Rydberg blockade on an 18-site patch of the triangular lattice, at detuning Δ = 0

18 atoms sit on a triangular grid of spacing 1 (dots are empty):
   1   2   3   4
 5   6   7   8   9
  10  11  12  13
 .  14  15  16   .
   .  17  18   .
A radius of 1.3 blockades 39 pairs. No such pair may be doubly excited. In units of half the Rabi frequency, H = −Σ σˣᵢ − Δk on the allowed configurations, where k counts excited atoms and Δ = 0. Bound the lowest energy E₀.

Bounds, including those on Hψ/ψ, ⟨k⟩ and the cliques' levels, are rounded outwards (lower ones down, upper ones up). Widths come from the printed bounds.

Keeping the blockade only inside the cliques {1,5,6}, {2,3,7}, {4,8,9}, {10,11,14}, {12,13,16}, {15,17,18} enlarges the space, which can only lower the energy. Each clique is then a superatom whose drive grows as √size, with lowest level −√3 > −1.733, so E₀ ≥ −6×1.733 = −10.398.

Off-diagonal elements are ≤ 0, so E₀ ≥ min Hψ/ψ for any ψ > 0 (Barta). The N(k) configurations with k excitations leave at most F(k) atoms free to be excited. Take ψ = 0.58ᵏ. Then Hψ/ψ (last column) is lowest for an excited set that leaves the most free:
k | N | such a set | its free atoms | F | −k/0.58 − 0.58F ≥
0 | 1 | {} | {1…18} | 18 | −10.44
1 | 18 | {1} | {3,4,7…18} | 14 | −9.85
2 | 114 | {1,10} | {3,4,7,8,9,12,13,15,16,17,18} | 11 | −9.83
3 | 314 | {1,3,9} | {10,11,12,14…18} | 8 | −9.82
4 | 375 | {1,3,9,10} | {12,15,16,17,18} | 5 | −9.8
5 | 174 | {1,4,7,10,13} | {15,17,18} | 3 | −10.37
6 | 23 | {1,3,9,10,12,17} | {} | 0 | −10.35
So this ψ gives E₀ ≥ −10.44. From above, ψ = 0.5ᵏ weights the rows by N×0.25ᵏ ≈ 1, 4.50, 7.13, 4.91, 1.46, 0.170, 0.00562. The unrounded weights give ⟨k⟩ ≥ 2.097, so E₀ ≤ −(2/0.5)⟨k⟩ ≤ −8.38.

Now let ψ be any function of k. Barta gives E₀ ≥ −9.88 if every ratio r(k) = ψ(k+1)/ψ(k) has F(k)r(k) ≤ 9.88 − k/r(k−1). Rounding each down:
  r(0) = 9.88/18 → 0.5488
  r(1) = (9.88 − 1/0.5488)/14 → 0.5755
  r(2) = (9.88 − 2/0.5755)/11 → 0.5822
  r(3) = (9.88 − 3/0.5822)/8 → 0.5908
  r(4) = (9.88 − 4/0.5908)/5 → 0.6219
  r(5) = (9.88 − 5/0.6219)/3 → 0.6133
and finally 9.88 − 6/0.6133 ≈ 0.097 ≥ 0. This is a tridiagonal eigenproblem with squared off-diagonals (k+1)F(k) = 18, 28, 33, 32, 25, 18. Rayleigh's upper bound replaces F(k) by its mean (k+1)N(k+1)/N(k), giving 18, 2²×114/18 ≈ 25.3, 3²×314/114 ≈ 24.8, 4²×375/314 ≈ 19.1, 5²×174/375 ≈ 11.6, 6²×23/174 ≈ 4.76.

Barta's and Rayleigh's bounds, each optimized separately, with parameters counted after symmetry and widths relative to the 8.571 that driving provably gains:
  ψ(k), from the two tridiagonal eigenvalues (6 parameters): [−9.8780, −8.4153], 17%
  a factor per excited atom (4 parameters): [−10.3924, −8.5232], 22%
  × a function of k (9 parameters): [−9.4807, −8.5342], 11%
  × a factor per free atom (13 parameters): [−8.7551, −8.5684], 2.2%
  × pair factors at distance 2 in the blockade graph (21 parameters, 0.1 s): [−8.6643, −8.5697], 1.1%
  eigenvector (all 1019 configurations): [−8.5711, −8.5710]

Eigenvectors also give E₀ ≥ −8.0125 at Δ = −0.25 and −9.1856 at 0.25. By concavity in Δ, the ground state's ⟨k⟩ lies between 4(8.571 − 8.0125) = 2.234 and 4(9.1856 − 8.571) = 2.4584.